The vorticity at which a superconducting disc nucleates in a uniform field

The linearized Ginzburg–Landau operator H = (−i∇ − A)² − 16r² acts on the continuum disc r < 1, with ∂ψ/∂r = 0 at r = 1. The field is B = 14, so A_φ = 7r. Which angular factor e^(imφ) has the lowest level E, and what is E?

Bounds, including those on the potential, are rounded outwards (lower ones down, upper ones up). Gaps come from the printed numbers.

The enclosed flux is Φ = 7r² quanta, and sector m has the potential (m − Φ)²/r² − 16r². Since 0 ≤ Φ ≤ 7, any m < 0 or m > 7 has a higher potential everywhere than the nearer of those two, and can't be lowest. Put x = r² and write the radial function as r^|m| f(x). For f > 0 obeying the boundary conditions, a sector's lowest level lies within the range of Hf/f (Barta). When its numerator and denominator are expanded in x^j(1 − x)^(n − j), with n the larger degree, Hf/f is a weighted mean of the ratios of their coefficients. Numerical solutions suggest separating the sectors at −3.96.

The potential alone exceeds −2.6 for m = 1.

m = 5: Hf = −4x f″ − 24f′ − (70 − 33x)f, with f′(1) = −(5/2)f(1).
  f = 114 − 313x + 434x² − 398x³ + 262x⁴ − 122x⁵ + 36x⁶ − 5x⁷, f′ = −313 + 868x − 1194x² + 1048x³ − 610x⁴ + 216x⁵ − 35x⁶,
  Hf/f = (−468 + 1368x − 2501x² + 4454x³ − 7074x⁴ + 7682x⁵ − 4866x⁶ + 1538x⁷ − 165x⁸)/(114 − 313x + 434x² − 398x³ + 262x⁴ − 122x⁵ + 36x⁶ − 5x⁷).
The ratios are −468/114 ≈ −4.105, −2376/599 ≈ −3.967, −6029/1435 ≈ −4.201, −8032/2017 ≈ −3.982, −7199/1807 ≈ −3.984, −4422/1055 ≈ −4.191, −1615/391 ≈ −4.130, −348/84 ≈ −4.143, −32/8 ≈ −4.000, all below −3.96.

m = 0: Hf = −4x f″ − 4f′ + 33x f, with f′(1) = 0.
  f = 1, f′ = 0,
  Hf/f = 33x.
The ratios are 0/1 ≈ 0.00, 33/1 ≈ 33.00, all above −3.96.

m = 2: Hf = −4x f″ − 12f′ − (28 − 33x)f, with f′(1) = −f(1).
  f = 7 − 16x + 17x² − 9x³ + 2x⁴, f′ = −16 + 34x − 27x² + 8x³,
  Hf/f = (−4 + 135x − 464x² + 621x³ − 353x⁴ + 66x⁵)/(7 − 16x + 17x² − 9x³ + 2x⁴).
The ratios are −4/7 ≈ −0.57, 115/19 ≈ 6.05, 36/23 ≈ 1.57, −1/16 ≈ −0.06, 17/6 ≈ 2.83, 1/1 ≈ 1.00, all above −3.96.

m = 3: Hf = −4x f″ − 16f′ − (42 − 33x)f, with f′(1) = −(3/2)f(1).
  f = 17 − 42x + 52x² − 38x³ + 16x⁴ − 3x⁵, f′ = −42 + 104x − 114x² + 64x³ − 15x⁴,
  Hf/f = (−42 + 245x − 834x² + 1520x³ − 1446x⁴ + 654x⁵ − 99x⁶)/(17 − 42x + 52x² − 38x³ + 16x⁴ − 3x⁵).
The ratios are −42/17 ≈ −2.47, −7/60 ≈ −0.12, −239/97 ≈ −2.46, −206/90 ≈ −2.29, −70/49 ≈ −1.43, −41/15 ≈ −2.73, −2/2 ≈ −1.00, all above −3.96.

m = 4: Hf = −4x f″ − 20f′ − (56 − 33x)f, with f′(1) = −2f(1).
  f = 195 − 508x + 685x² − 622x³ + 421x⁴ − 217x⁵ + 81x⁶ − 19x⁷ + 2x⁸, f′ = −508 + 1370x − 1866x² + 1684x³ − 1085x⁴ + 486x⁵ − 133x⁶ + 16x⁷,
  Hf/f = (−760 + 2003x − 2876x² + 3549x³ − 5042x⁴ + 6605x⁵ − 5845x⁶ + 2969x⁷ − 739x⁸ + 66x⁹)/(195 − 508x + 685x² − 622x³ + 421x⁴ − 217x⁵ + 81x⁶ − 19x⁷ + 2x⁸).
The ratios are −760/195 ≈ −3.90, −4837/1247 ≈ −3.88, −14212/3641 ≈ −3.90, −24339/6329 ≈ −3.85, −27736/7196 ≈ −3.85, −21580/5543 ≈ −3.89, −11197/2890 ≈ −3.87, −3793/983 ≈ −3.86, −780/198 ≈ −3.94, −70/18 ≈ −3.89, all above −3.96.

m = 6: Hf = −4x f″ − 28f′ − (84 − 33x)f, with f′(1) = −3f(1).
  f = 38 − 110x + 156x² − 140x³ + 83x⁴ − 30x⁵ + 5x⁶, f′ = −110 + 312x − 420x² + 332x³ − 150x⁴ + 30x⁵,
  Hf/f = (−112 + 510x − 1614x² + 3628x³ − 4992x⁴ + 3819x⁵ − 1410x⁶ + 165x⁷)/(38 − 110x + 156x² − 140x³ + 83x⁴ − 30x⁵ + 5x⁶).
The ratios are −112/38 ≈ −2.95, −274/156 ≈ −1.76, −906/294 ≈ −3.08, −712/320 ≈ −2.23, −340/213 ≈ −1.60, −231/87 ≈ −2.66, −30/20 ≈ −1.50, −6/2 ≈ −3.00, all above −3.96.

m = 7: Hf = −4x f″ − 32f′ − (98 − 33x)f, with f′(1) = −(7/2)f(1).
  f = 49 − 144x + 193x² − 146x³ + 61x⁴ − 11x⁵, f′ = −144 + 386x − 438x² + 244x³ − 55x⁴,
  Hf/f = (−194 + 1833x − 6146x² + 9941x³ − 8156x⁴ + 3091x⁵ − 363x⁶)/(49 − 144x + 193x² − 146x³ + 61x⁴ − 11x⁵).
The ratios are −194/49 ≈ −3.9592, 669/150 ≈ 4.4600, 109/208 ≈ 0.5240, −193/166 ≈ −1.1627, 211/76 ≈ 2.7763, 19/19 ≈ 1.0000, 6/2 ≈ 3.0000, all above −3.96.

So the ground state has m = 5. Polynomials fitted to flatten Hf/f about the numerical energies, checked exactly, for it and for m = 4, which lies about 0.201 higher:
degree | E ≥ | E ≤ | m = 4 level ≥ | ≤ | E's gap/splitting | seconds
3 | −15 | 3 | −12 | 1 | 90 | 0.01
4 | −6.0 | −2.5 | −5.3 | −2.7 | 17 | 0.01
6 | −4.122 | −4.049 | −3.911 | −3.858 | 0.36 | 0.01
8 | −4.08532 | −4.08454 | −3.88437 | −3.88382 | 0.0039 | 0.02
11 | −4.08492925 | −4.08492889 | −3.88409043 | −3.88409018 | 1.8e-6 | 0.03

The candidate sectors' lowest levels are about 10.953 (m = 0), 6.633 (m = 1), 1.937 (m = 2), −1.789 (m = 3), −3.884 (m = 4), −4.085 (m = 5), −2.279 (m = 6) and 1.585 (m = 7). The commutator bound H ≥ B − 16r² would claim −2, which is false here: it omits a boundary term.

The lowest sector as B is scaled:
factor | m | lower | upper
0.3 | 1 | −8.1782 | −8.1781
0.55 | 2 | −6.8656 | −6.8655
0.85 | 4 | −5.1449 | −5.1448
1 | 5 | −4.0850 | −4.0849
1.1 | 5 | −3.5694 | −3.5693